Anisotropic chiral Rabi model with a Stark term and a Kerr term: lowest level of a sector

A doublet (σz = ±1, σ₊ = σ₋† = |↑⟩⟨↓|) couples to untruncated oscillators a and b. In units of a's quantum,
H = a†a + b†b + 0.1σz a†a + 0.1a†²a² + 0.2(aσ₊ + a†σ₋) + 0.8(b†σ₊ + bσ₋).
Enclose the lowest energy E among the states that H connects to |0,0,↓⟩ (no quanta in a, none in b).

Bounds are rounded outwards (lower ones down, upper ones up). Gaps, misses and percentage errors come from the printed numbers.

aσ₊ annihilates |0,0,↓⟩, and b†σ₊ and a†σ₋ alternately generate |0,0,↓⟩, |0,1,↑⟩, |1,1,↓⟩, |1,2,↑⟩, |2,2,↓⟩, …. In this chain d(n) = ⟨n|H|n⟩ and β(n) = ⟨n−1|H|n⟩², counting sites from 0.
|j,j,↓⟩: d(2j) = j + j − 0.1j + 0.1j(j−1) = 0.1j² + 1.8j, β(2j) = 0.04j.
|j,j+1,↑⟩: d(2j+1) = j + (j+1) + 0.1j + 0.1j(j−1) = 0.1j² + 2j + 1, β(2j+1) = 0.64(j+1).
Thus d = 0, 1, 1.9, 3.1, 4, 5.4, 6.3, 7.9, … and β = 0, 0.64, 0.04, 1.28, 0.08, 1.92, 0.12, 2.56, ….

For any weight q > 0, a link can lower the energy by at most qψ(n)² + (β/q)ψ(n−1)², by a completed square. So H ≥ diag R, with R(n) = d(n) − q(n) − β(n+1)/q(n+1) and q(0) = 0. The weights q(2j) = 1.25j and q(2j+1) = 1.25(j+1) give
R(2j) = 0.1j² + 1.8j − 1.25j − 0.512 = 0.1j² + 0.55j − 0.512,
R(2j+1) = 0.1j² + 2j + 1 − 1.25(j+1) − 0.032 = 0.1j² + 0.75j − 0.282.
So R = −0.512, −0.282, 0.138, 0.568, 0.988, … and E ≥ R(0) = −0.512.

Now keep sites 0 to 3 exact. For the tail, q(2j) = 1.6j and q(2j+1) = 1.6(j+1) give
R(2j) = 0.1j² + 1.8j − 1.6j − 0.4 = 0.1j² + 0.2j − 0.4,
R(2j+1) = 0.1j² + 2j + 1 − 1.6(j+1) − 0.025 = 0.1j² + 0.4j − 0.625.
Beyond site 3, R(n) ≥ R(4) = 0.4 ≥ x = −0.45, so there the pivots of H − x, eliminated inwards by p(n) = d(n) − x − β(n+1)/p(n+1), are at least q(n). From q(4) = 3.2, rounding down:
p(3): 3.55 − 0.08/3.2 → 3.525
p(2): 2.35 − 1.28/3.525 → 1.986
p(1): 1.45 − 0.04/1.986 → 1.429
p(0): 0.45 − 0.64/1.429 → 0.002
All are positive, so E ≥ −0.45. The state ψ = (20, −11, 1) has Σψ² = 522 and Σdψ² = 121 + 1.9 = 122.9, and the links subtract 2(220√0.64 + 11√0.04) ≥ 356.4, so ⟨H⟩ ≤ (122.9 − 356.4)/522 ≤ −0.447.

The coupling lowers the level by S = d(0) − E ≈ 0.448. Each row is a separate certificate, whose pivots keep more digits than the worked ones.
last site kept | lower (pivots) | upper (chain cut there) | gap/S | time
1 | −0.4494 | −0.4433 | 0.014 | 3 ms
2 | −0.44827 | −0.44743 | 0.0019 | 5 ms
3 | −0.4481729 | −0.4481666 | 1.4e-5 | 4 ms
4 | −0.44817158 | −0.44817113 | 1.0e-6 | 3 ms
5 | −0.4481714920 | −0.4481714903 | 3.8e-9 | 4 ms

The bound −0.512 misses by 14% of S, of which 89% is ⟨R⟩ − R(0) and 11% the dropped squares. Uncertified, ⟨a†a⟩ ≈ 0.00267, ⟨b†b⟩ ≈ 0.241 and ⟨σz⟩ ≈ −0.523.

Second-order perturbation theory about site 0 gives 0 − 0.64/1 ≈ −0.640, which is too low by 43% of S. Fourth order adds (0.64/1²)(0.64/1 − 0.04/1.9) ≈ 0.396, and the sum, −0.244, is too high by 46% of S.

With the couplings scaled by λ, new round weights, and the miss and S taken from each row's upper bound:
λ | bound from the least R | E | its miss/S
0.25 | −0.04000 | [−0.03857, −0.03856] | 3.7%
0.5 | −0.1600 | [−0.1409, −0.1408] | 14%
1.5 | −0.9000 | [−0.8143, −0.8142] | 11%
2 | −1.2800 | [−1.2065, −1.2064] | 6.1%
3 | −2.325 | [−2.043, −2.042] | 14%